Intensity-dependent Rabi model with a Kerr term: which of two sectors lies lower

A doublet (σz = ±1, σ₊ = σ₋† = |↑⟩⟨↓|) couples to an untruncated oscillator a. In units of a's quantum,
H = a†a + 0.25σz + 0.5a†²a² + 0.4(a√(a†a) + √(a†a)a†)(σ₊ + σ₋).
E₁ is the lowest energy among the states that H connects to |0,↓⟩ (no quanta), and E₂ the same for |0,↑⟩. Enclose E₂ − E₁.

Bounds, which may include a small safety margin, are rounded outwards (lower ones down, upper ones up), and pivots are rounded down. Gaps come from the printed numbers.

First sector. a√(a†a)σ₊ annihilates |0,↓⟩, and √(a†a)a†σ₊ and √(a†a)a†σ₋ alternately generate |0,↓⟩, |1,↑⟩, |2,↓⟩, |3,↑⟩, |4,↓⟩, …. In this chain d(n) = ⟨n|H|n⟩ and β(n) = ⟨n−1|H|n⟩², counting sites from 0.
|2j,↓⟩: d(2j) = 2j − 0.25 + 0.5(2j)(2j−1) = 2j² + j − 0.25, β(2j) = 0.16(2j)².
|2j+1,↑⟩: d(2j+1) = (2j+1) + 0.25 + 0.5(2j+1)(2j) = 2j² + 3j + 1.25, β(2j+1) = 0.16(2j+1)².
Thus d = −0.25, 1.25, 2.75, 6.25, 9.75, 15.25, 20.75, 28.25, … and β = 0, 0.16, 0.64, 1.44, 2.56, 4, 5.76, 7.84, ….

Second sector. a√(a†a)σ₋ annihilates |0,↑⟩, and √(a†a)a†σ₋ and √(a†a)a†σ₊ alternately generate |0,↑⟩, |1,↓⟩, |2,↑⟩, |3,↓⟩, |4,↑⟩, ….
|2j,↑⟩: d(2j) = 2j + 0.25 + 0.5(2j)(2j−1) = 2j² + j + 0.25, β(2j) = 0.16(2j)².
|2j+1,↓⟩: d(2j+1) = (2j+1) − 0.25 + 0.5(2j+1)(2j) = 2j² + 3j + 0.75, β(2j+1) = 0.16(2j+1)².
Thus d = 0.25, 0.75, 3.25, 5.75, 10.25, 14.75, 21.25, 27.75, … and β = 0, 0.16, 0.64, 1.44, 2.56, 4, 5.76, 7.84, ….

In the first sector, ψ = (50, −14, 4, −1) has Σψ² = 2713 and Σdψ² = −625 + 245 + 44 + 6.25 = −329.75, and the links subtract 2(700√0.16 + 56√0.64 + 4√1.44) ≥ 659.2, so ⟨H⟩ ≤ (−329.75 − 659.2)/2713 ≤ −0.364. For any weight q > 0, a link can lower the energy by at most qψ(n)² + (β/q)ψ(n−1)², by a completed square. So H ≥ diag R, with R(n) = d(n) − q(n) − β(n+1)/q(n+1) and q(0) = 0. In the second sector, q(2j) = 1.25(2j) and q(2j+1) = 1.25(2j+1) give
R(2j) = 2j² + j + 0.25 − 1.25(2j) − 0.128(2j+1) = 2j² − 1.756j + 0.122,
R(2j+1) = 2j² + 3j + 0.75 − 1.25(2j+1) − 0.128(2j+2) = 2j² + 0.244j − 0.756.
Beyond site 3, R(n) ≥ R(4) = 4.61 ≥ x = −0.033, so there the pivots of H − x, eliminated inwards by p(n) = d(n) − x − β(n+1)/p(n+1), are at least q(n). From q(4) = 5, rounding down:
p(3): 5.783 − 2.56/5 → 5.271
p(2): 3.283 − 1.44/5.271 → 3.009
p(1): 0.783 − 0.64/3.009 → 0.57
p(0): 0.283 − 0.16/0.57 → 0.002
All are positive, so E₂ ≥ −0.033 > −0.364 ≥ E₁.

Conversely, for E₂, ψ = (20, −14, 4, −1) has Σψ² = 613 and Σdψ² = 100 + 147 + 52 + 5.75 = 304.75, and the links subtract 2(280√0.16 + 56√0.64 + 4√1.44) ≥ 323.2, so ⟨H⟩ ≤ (304.75 − 323.2)/613 ≤ −0.03. For E₁, q(2j) = 1.25(2j) and q(2j+1) = 1.25(2j+1) give
R(2j) = 2j² + j − 0.25 − 1.25(2j) − 0.128(2j+1) = 2j² − 1.756j − 0.378,
R(2j+1) = 2j² + 3j + 1.25 − 1.25(2j+1) − 0.128(2j+2) = 2j² + 0.244j − 0.256.
Beyond site 3, R(n) ≥ R(4) = 4.11 ≥ x = −0.366, and from q(4) = 5:
p(3): 6.616 − 2.56/5 → 6.104
p(2): 3.116 − 1.44/6.104 → 2.88
p(1): 1.616 − 0.64/2.88 → 1.393
p(0): 0.116 − 0.16/1.393 → 0.001
Hence 0.331 ≤ E₂ − E₁ ≤ −0.03 + 0.366 = 0.336.

With more digits, and the two gaps' sum relative to the splitting of about 0.334:
last site kept | E₁ | E₂ | both gaps/splitting | decided | time
1 | [−0.368, −0.349] | [−0.047, 0.029] | 0.28 | yes | 5 ms
2 | [−0.3659, −0.3636] | [−0.0341, −0.0257] | 0.032 | yes | 8 ms
3 | [−0.36490, −0.36478] | [−0.03139, −0.03083] | 0.0020 | yes | 7 ms
4 | [−0.3648415, −0.3648378] | [−0.031104, −0.031086] | 6.5e-5 | yes | 7 ms
So 0.333733 ≤ E₂ − E₁ ≤ 0.333756 from the last row, against 0.5 without the coupling. The last row's upper states have ⟨a†a⟩ ≈ 0.0879 and ⟨σz⟩ ≈ −0.848, against ⟨a†a⟩ ≈ 0.371 and ⟨σz⟩ ≈ 0.352 (uncertified).

With the couplings scaled by λ:
λ | E₂ − E₁
0.25 | [0.486, 0.487]
0.5 | [0.450, 0.451]
0.75 | [0.397, 0.398]
1 | [0.333, 0.334]
1.25 | [0.264, 0.265]
1.5 | [0.195, 0.196]
2 | [0.0755, 0.0756]